The 3dσ level of SN²²⁺ at R = 0.3 bohr

An electron in ℝ³ has H = −½Δ − 16/r_A − 7/r_B in atomic units, with A and B fixed 0.3 apart. In ξ = (r_A+r_B)/0.3 and η = (r_B−r_A)/0.3, 3dσ has axial angular momentum m = 0, no node in ξ and 2 nodes in η. We enclose the 3dσ eigenvalue E.

Bounds are rounded outwards (lower ones down, upper ones up). Gaps and percentages come from the printed numbers, unless stated otherwise.

At R = 0 the level is the 3d state of charge 23, at −529/18. 1sσ, 2pσ and 3dσ never cross, so at large R they end at −128 (n = 1 on A), −32 (n = 2 on A) and −49/2 (n = 1 on B), 3dσ with parabolic numbers n₁ = 0, n₂ = 0. The united-atom series −529/18 − (16928/405)R² estimates −33.2, without proof.

With E = −(200/9)p², 2r_Ar_B(H−E) splits into
X = −∂(ξ²−1)∂ + p²(ξ²−1) − 6.9ξ on ξ > 1 and Y = −∂(1−η²)∂ + p²(1−η²) − 2.7η on |η| < 1.
Let α be X's lowest eigenvalue, and β Y's third. Both grow with p, and they cancel at the p of 3dσ. So any p and λ with α ≥ λ ≥ −β prove E ≥ −(200/9)p², and the reverse inequalities prove the reverse.

For a lower bound take p = 1.255 and λ = −6.9, and put ν = 6.9/2p = 690/251 and x = 2.51(ξ−1). Expand in Laguerre functions, f = e^(−x/2) Σ cₖLₖ(x). X is the diagonal 5.02(k+1/2) − ν(ν−1) − 6.9, plus D†D with D = x d/dx + x/2 − 439/251. D†D is a sum of squares that link neighbouring k. Dropping the squares that reach k ≥ 3 can only lower X + 6.9. It leaves a diagonal tail ≥ 12.7 and this form, exact in the proof and rounded here:
−2.298c₀² + 2.722c₁² + 7.742c₂² + (1.749c₀ + c₁)² + (0.7490c₁ + 2c₂)².
Gaussian elimination, here and below on the exact form, gives the pivots 0.761 (c₀), 0.263 (c₁), 3.22 (c₂). Each negative one counts an eigenvalue under λ, and with no negative pivot, α ≥ −6.9.

On series Σ (2l+1)uₗPₗ(η) of Legendre polynomials, Y − 6.9 has the form Σ [(2l+1)(l²+l−9.6)uₗ² + 2.7(l+1)(uₗ−uₗ₊₁)² + 1.575025(l+1)(l+2)(uₗ−uₗ₊₂)²/(2l+3)]. Dropping the squares that reach l ≥ 6 leaves a tail ≥ 32.4 and this symmetric 6×6 band matrix:
l | diagonal | to l+1 | to l+2 | pivot
0 | −5.850 | −2.7 | −1.050 | −5.85
1 | −12.81 | −5.4 | −1.890 | −11.6
2 | −0.7499 | −8.1 | −2.700 | 1.53
3 | 41.09 | −10.8 | −3.500 | 6.55
4 | 120.6 | −13.5 | – | 30.2
5 | 241.4 | – | – | 217
With 2 negative pivots, β ≥ 6.9 and E ≥ −(200/9)(1.255)² ≥ −35.01.

For an upper bound keep every square, but set the coefficients with k ≥ 3 or l ≥ 6 to zero, which can only raise α and β. At p = 1.25, λ = −6.91 and ν = 69/25, X + 6.91 gives
−2.348c₀² + 2.652c₁² + 7.652c₂² + (1.76c₀ + c₁)² + (0.76c₁ + 2c₂)² + (−0.24c₂)²,
which is about −0.65 at (c₀, c₁, c₂) = (11, −5, 1), so α < −6.91. Y − 6.91 gives Σ [(2l+1)(l²+l−9.61)uₗ² + 2.7(l+1)(uₗ−uₗ₊₁)² + 1.5625(l+1)(l+2)(uₗ−uₗ₊₂)²/(2l+3)]:
l | diagonal | to l+1 | to l+2 | pivot
0 | −5.868 | −2.7 | −1.042 | −5.87
1 | −12.86 | −5.4 | −1.875 | −11.6
2 | −0.8298 | −8.1 | −2.679 | 1.44
3 | 40.98 | −10.8 | −3.472 | 4.22
4 | 124.7 | −13.5 | – | −21.1
5 | 262.5 | – | – | 313
With 3 negative pivots, β < 6.91 and E < −34.72.

Keeping N Laguerre and L Legendre terms, and tuning p, gives these bounds on E. The spreads are the distances between the two bounds on α, and on β, at the true p.
N | L | α spread | β spread | lower | upper | gap/(−E) | time
0 | 0 | – | – | −111 | none | – | 5 ms
2 | 4 | 0.09 | 0.5 | −39.2 | −34.4 | 14% | 8 ms
3 | 6 | 0.0002 | 0.001 | −34.8638 | −34.8549 | 0.026% | 6 ms
4 | 8 | 4×10⁻⁶ | 3×10⁻⁷ | −34.855548 | −34.855517 | 8.9×10⁻⁵% | 8 ms
5 | 8 | 3×10⁻⁷ | 3×10⁻⁷ | −34.8555323 | −34.8555287 | 1.0×10⁻⁵% | 8 ms
6 | 10 | 2×10⁻⁸ | 2×10⁻¹¹ | −34.85552960 | −34.85552943 | 4.9×10⁻⁷% | 7 ms
The first row, with no squares, solves 2p + 3.45/p − 11.9025/p² = 3.6. With long cuts but one whole group of squares omitted, the bound is −63.1 without 2.7(1−η) (81% too low), −47.6 without D†D (37% too low) and −41.5 without p²(1−η²) (19% too low). The estimate −33.2 was 4.7% too high.

Uncertified, the eigenfunctions of X and Y for 3dσ have ⟨ξ⟩ = 1.850, ⟨ξ²⟩ = 3.928, ⟨η⟩ = −0.113 and ⟨η²⟩ = 0.527. So ⟨1/r_A⟩ = (20/3)(1.850 − 0.113)/(3.928 − 0.527) = 3.40, ⟨1/r_B⟩ = (20/3)(1.850 + 0.113)/(3.928 − 0.527) = 3.85. Their unrounded values give ⟨−½Δ⟩ = 46.6 and, by the virial theorem, dE/dR = −39.

Changing B's charge at R = 0.3, cuts that reach a gap of 0.01% before rounding give:
Z_B | p | N | L | E
0 | 0.80 | 3 | 7 | [−14.223, −14.222]
1.75 | 0.91 | 3 | 7 | [−18.228, −18.227]
3.5 | 1.0 | 3 | 7 | [−22.972, −22.970]
5.25 | 1.1 | 3 | 7 | [−28.512, −28.510]
7 | 1.3 | 3 | 7 | [−34.857, −34.855]
8.75 | 1.4 | 3 | 7 | [−41.958, −41.956]
10.5 | 1.5 | 3 | 7 | [−49.728, −49.726]